Entropy of a four-state model with exclusions up to second neighbours on the square lattice

Each site of the infinite square lattice is in one of the states a, b, c, d. Horizontal, vertical and diagonal neighbours may not form the pairs cc or dd, in either order. All allowed configurations have weight 1. Bound κ = lim Z^(1/N), where Z sums these weights on a rectangle of N sites with free boundaries. The entropy per site is ln κ.

Bounds are rounded outwards (lower ones down, upper ones up). Gaps and percentages come from the printed numbers.

Let λₙ and μₙ be the growth factors of Z per row on an open strip and on a cylinder, with rows of n sites. Building Z column by column instead uses a matrix S that is symmetric, because the weights are mirror symmetric. Rayleigh's principle for S, with half of a strip as trial vector, gives κ^(n−m) ≥ λₙ/λₘ for odd m < n, and tr Sⁿ gives κⁿ ≤ μₙ for even n (Calkin–Wilf).

Each growth factor is the top eigenvalue of a transfer matrix T. Rows equivalent under spatial symmetry, exchanging c with d or exchanging a with b form one class, as do those joined by a slash, which continue alike. Entry (i, j) sums the weights of all rows of class j that can follow one of class i. Rows that are forbidden, or that nothing can follow, are left out.

Strip of 1, on a, c: T = [2 2; 2 1], so λ₁ = (3 + √17)/2 ≈ 3.5616.
Strip of 2, on aa/ab, ac, cd: T = [4 8 2; 4 4 0; 4 0 0] has the characteristic factor x³ − 8x² − 24x + 32, so λ₂ ≈ 10.068. Closing it changes nothing, so μ₂ = λ₂.
Strip of 3, on aaa/aab/aba, aac/abc, aca/acb/cac, acd, cad, cdc: T = [8 16 12 8 4 2; 8 12 6 2 2 0; 8 8 6 0 0 0; 8 4 0 0 0 0; 8 8 0 0 2 0; 8 0 0 0 0 0] maps (57, 39, 31, 20, 27, 15) to (1750, 1204, 954, 612, 822, 456), so 456/15 ≤ λ₃ ≤ 1204/39. Numerically, λ₃ ≈ 30.757.
Cylinder of 3, on aaa/aab, aac/abc, acd: T = [8 24 12; 8 12 0; 8 0 0] has the characteristic factor x³ − 20x² − 192x + 1152, so μ₃ ≈ 25.723.
Strip of 4, on aaaa/aaab/aaba/aabb/abab/abba, aaac/aabc/abac/abbc, aaca/aacb/abca/abcb, aacd/abcd, acac/acbc/caac/cabc, acad/acbd, acda/acdb, acdc/cadc, caad/cabd, cacd, cdcd: T = [16 32 32 16 24 16 8 16 8 8 2; 16 24 24 8 12 8 4 4 4 2 0; 16 24 16 4 12 4 0 0 4 2 0; 16 16 8 4 0 0 0 0 0 0 0; 16 16 16 0 12 0 0 0 0 0 0; 16 16 8 0 0 4 0 0 4 0 0; 16 16 0 0 0 0 0 0 4 0 0; 16 8 0 0 0 0 0 0 0 0 0; 16 16 16 0 0 8 4 0 4 0 0; 16 8 8 0 0 0 0 0 0 0 0; 16 0 0 0 0 0 0 0 0 0 0] maps (39, 26, 22, 14, 18, 15, 12, 9, 18, 11, 7) to (3542, 2402, 2026, 1272, 1608, 1348, 1112, 832, 1632, 1008, 624), so 624/7 ≤ λ₄ ≤ 1112/12. Numerically, λ₄ ≈ 91.357.
Cylinder of 4, on aaaa/aaab/aabb/abab, aaac/aabc/abac, aacd/abcd, acac/acbc, acad/acbd, acdc, cdcd: T = [16 64 32 16 16 16 2; 16 40 8 8 4 2 0; 16 16 4 0 0 0 0; 16 32 0 8 0 0 0; 16 16 0 0 4 0 0; 16 8 0 0 0 0 0; 16 0 0 0 0 0 0] maps (55, 32, 18, 26, 18, 14, 11) to (4454, 2612, 1464, 2112, 1464, 1136, 880), so 880/11 ≤ μ₄ ≤ 2612/32. Numerically, μ₄ ≈ 81.335.

Each eigenvalue lies between a Rayleigh quotient and the largest ratio (Tv)ᵢ/vᵢ of a positive vector (Collatz–Wielandt), and what follows uses those enclosures unrounded, or the exact values. The table takes the best m, and gives the least gap so far in ln κ over the entropy, Δ ≈ 1.10 per site. The time at n = 5 includes finding μ₅.
n | m | κ ≥ | κ ≤ | gap/Δ | time
2 | 1 | 2.8268 | 3.1731 | 11% | <0.01 s
3 | 1 | 2.9386 | – | 7.0% | <0.01 s
4 | 3 | 2.9702 | 3.0031 | 1.0% | <0.01 s
5 | 3 | 2.9850 | – | 0.55% | 0.02 s
6 | 5 | 2.9893 | 2.9932 | 0.12% | 0.05 s
7 | 5 | 2.9912 | – | 0.061% | 0.05 s
8 | 7 | 2.99176 | 2.99224 | 0.015% | 1 s
9 | 7 | 2.99200 | – | 0.0073% | 1 s

Parity matters here: λ₃/λ₂ = 3.055 exceeds κ and μ₃^(1/3) = 2.952 is below κ.

Altogether 2.99200 ≤ κ ≤ 2.99224, so 1.095942 ≤ ln κ ≤ 1.096023. Averaging each interaction independently, like Pauling, gives κ ≈ 4 × (7/8)² × 49/64 = 2.3447, whose logarithm lies 22% of Δ below the lower bound.